Replacing an exponential by a rational function for a Gaussian well in three dimensions

(a) A particle in three dimensions has H = −∇² + V with V = −20e^(−r²) (ħ²/2m = 1). E₀ is its lowest energy with angular momentum ℓ = 1. Enclose E₀ using only rational arithmetic for the lower bound.
(b) As in (a), with V = −40e^(−r²).
(c) As in (a), with V = −150e^(−r²).

Bounds are rounded outwards (lower ones down, upper ones up). Gaps and percentages come from the rounded numbers as printed.

(a) Writing ψ = rYf(r), with Y a spherical harmonic, makes f a radial function in 5 dimensions, with ∇²f = f″ + 4f′/r and weight r⁴.

For real W(r), integrating ‖f′ + Wf‖² by parts gives H = A†A + U, with A = d/dr + W and U = V + div W − W², where div W = W′ + 4W/r (it is enough to treat f that vanish near r = 0). As A†A ≥ 0, E₀ ≥ inf U, and a number lies under U if the difference can be written with no negative term. Cutting the series of e^(r²) makes the well deeper, so V may be replaced by a rational function under it.

With V ≥ −20/(1 + r²) and W = 6r/(r² + 2),
  div W − W² = −6(3r² − 10)/(r² + 2)²
  (r² + 1)(r² + 2)²(U + 38/7) = 38r⁶/7 − 76r⁴/7 + 38r²/7 + 12/7 = (38/7)r²(r² − 1)² + 12/7 ≥ 0
so E₀ ≥ −38/7 > −5.43.

With V ≥ −20/(1 + r² + r⁴/2) and W = 7r/(r² + 2),
  div W − W² = −14(2r² − 5)/(r² + 2)²
  (r² + 2)²(r⁴ + 2r² + 2)(U + 27/8) = 27r⁸/8 − 31r⁶/4 + 85r⁴/4 − 22r² + 7 = (r² − 2/3)²[(27/8)(r² − 13/27)² + 3161/216] + 4/27 ≥ 0
so E₀ ≥ −27/8 > −3.38.

With V ≥ −20/(1 + r² + r⁴/2 + r⁶/6) and W = 23r/(3(r² + 2)),
  div W − W² = −46(7r² − 15)/(9(r² + 2)²)
  (r² + 2)²(r⁶ + 3r⁴ + 6r² + 6)(U + 3) = 3r¹⁰ − 133r⁸/9 + 106r⁶/3 + 64r⁴/3 − 272r²/3 + 52 = (r² − 1)²[3r²(r² − 79/54)² + 6719r²/972 + 52] + 13r⁶/9 + 43r⁴/9 ≥ 0
so E₀ ≥ −3.

Upper bound. With the true V, f = e^(−ar²/2) has ⟨H⟩ = 5a/2 − 20(a/(a + 1))^(5/2), least near a = 2.46. For a = 5/2, E₀ ≤ 25/4 − 20(5/7)^(5/2) < −2.37.

So −3.00 ≤ E₀ ≤ −2.37, a gap of 11% of the kinetic energy (5.80). Numerically (uncertified) E₀ ≈ −2.566. On the same scale the lower bounds −5.43, −3.38 and −3.00 miss it by 49%, 14% and 7.5%, and the upper by 3.4%.

(b) With V ≥ −40/(1 + r²) and W = 10r/(r² + 2),
  div W − W² = −10(7r² − 10)/(r² + 2)²
  (r² + 1)(r² + 2)²(U + 50/3) = 50r⁶/3 − 80r⁴/3 + 10r²/3 + 20/3 = (r² − 1)²(50r²/3 + 20/3) ≥ 0
so E₀ ≥ −50/3 > −16.67.

With V ≥ −40/(1 + r² + r⁴/2) and W = 11r/(r² + 2),
  div W − W² = −22(4r² − 5)/(r² + 2)²
  (r² + 2)²(r⁴ + 2r² + 2)(U + 113/8) = 113r⁸/8 − 13r⁶/4 + 207r⁴/4 − 50r² + 13 = (r² − 1/2)²(113r⁴/8 + 8r² + 52) + 23r⁶/8 + 135r⁴/32 ≥ 0
so E₀ ≥ −113/8 > −14.13.

With V ≥ −40/(1 + r² + r⁴/2 + r⁶/6) and W = 23r/(2(r² + 2)),
  div W − W² = −23(17r² − 20)/(4(r² + 2)²)
  (r² + 2)²(r⁶ + 3r⁴ + 6r² + 6)(U + 55/4) = 55r¹⁰/4 − 3r⁸/2 + 497r⁶/4 + 96r⁴ − 393r²/2 + 60 = (r² − 1/2)²(55r⁶/4 + 49r⁴/4 + 2129r²/16 + 222) + 4(r² − 1)² + 15r²/64 + 1/2 ≥ 0
so E₀ ≥ −55/4 = −13.75.

Upper bound. With the true V, f = e^(−ar²/2) has ⟨H⟩ = 5a/2 − 40(a/(a + 1))^(5/2), least near a = 4.43. For a = 9/2, E₀ ≤ 45/4 − 40(9/11)^(5/2) < −12.97.

So −13.75 ≤ E₀ ≤ −12.97, a gap of 7.2% of the kinetic energy (10.9). Numerically (uncertified) E₀ ≈ −13.086. On the same scale the lower bounds −16.67, −14.13 and −13.75 miss it by 33%, 9.6% and 6.1%, and the upper by 1.1%.

(c) With V ≥ −150/(1 + r²) and W = 21r/(r² + 2),
  div W − W² = −42(9r² − 5)/(r² + 2)²
  (r² + 1)(r² + 2)²(U + 195/2) = 195r⁶/2 − 81r⁴/2 + 12r² = (195/2)r²(r² − 27/130)² + 4053r²/520 ≥ 0
so E₀ ≥ −195/2 = −97.5.

With V ≥ −150/(1 + r² + r⁴/2) and W = 23r/(r² + 2),
  div W − W² = −230(2r² − 1)/(r² + 2)²
  (r² + 2)²(r⁴ + 2r² + 2)(U + 189/2) = 189r⁸/2 + 107r⁶ + 333r⁴ − 148r² + 16 = (r² − 1/5)²(189r⁴/2 + 724r²/5 + 19357/50) + 133r²/125 + 643/1250 ≥ 0
so E₀ ≥ −189/2 = −94.5.

With V ≥ −150/(1 + r² + r⁴/2 + r⁶/6) and W = 71r/(3(r² + 2)),
  div W − W² = −142(31r² − 15)/(9(r² + 2)²)
  (r² + 2)²(r⁶ + 3r⁴ + 6r² + 6)(U + 283/3) = 283r¹⁰/3 + 1541r⁸/9 + 2534r⁶/3 + 2512r⁴/3 − 1760r²/3 + 84 = (r² − 1/4)²(283r⁶/3 + 3931r⁴/18 + 136507r²/144 + 3893/3) + 6725r²/2304 + 139/48 ≥ 0
so E₀ ≥ −283/3 > −94.334.

Upper bound. With the true V, f = e^(−ar²/2) has ⟨H⟩ = 5a/2 − 150(a/(a + 1))^(5/2), least near a = 10.4. For a = 21/2, E₀ ≤ 105/4 − 150(21/23)^(5/2) < −93.236.

So −94.334 ≤ E₀ ≤ −93.236, a gap of 4.2% of the kinetic energy (26.0). Numerically (uncertified) E₀ ≈ −93.2882. On the same scale the lower bounds −97.500, −94.500 and −94.334 miss it by 16%, 4.7% and 4.0%, and the upper by 0.20%.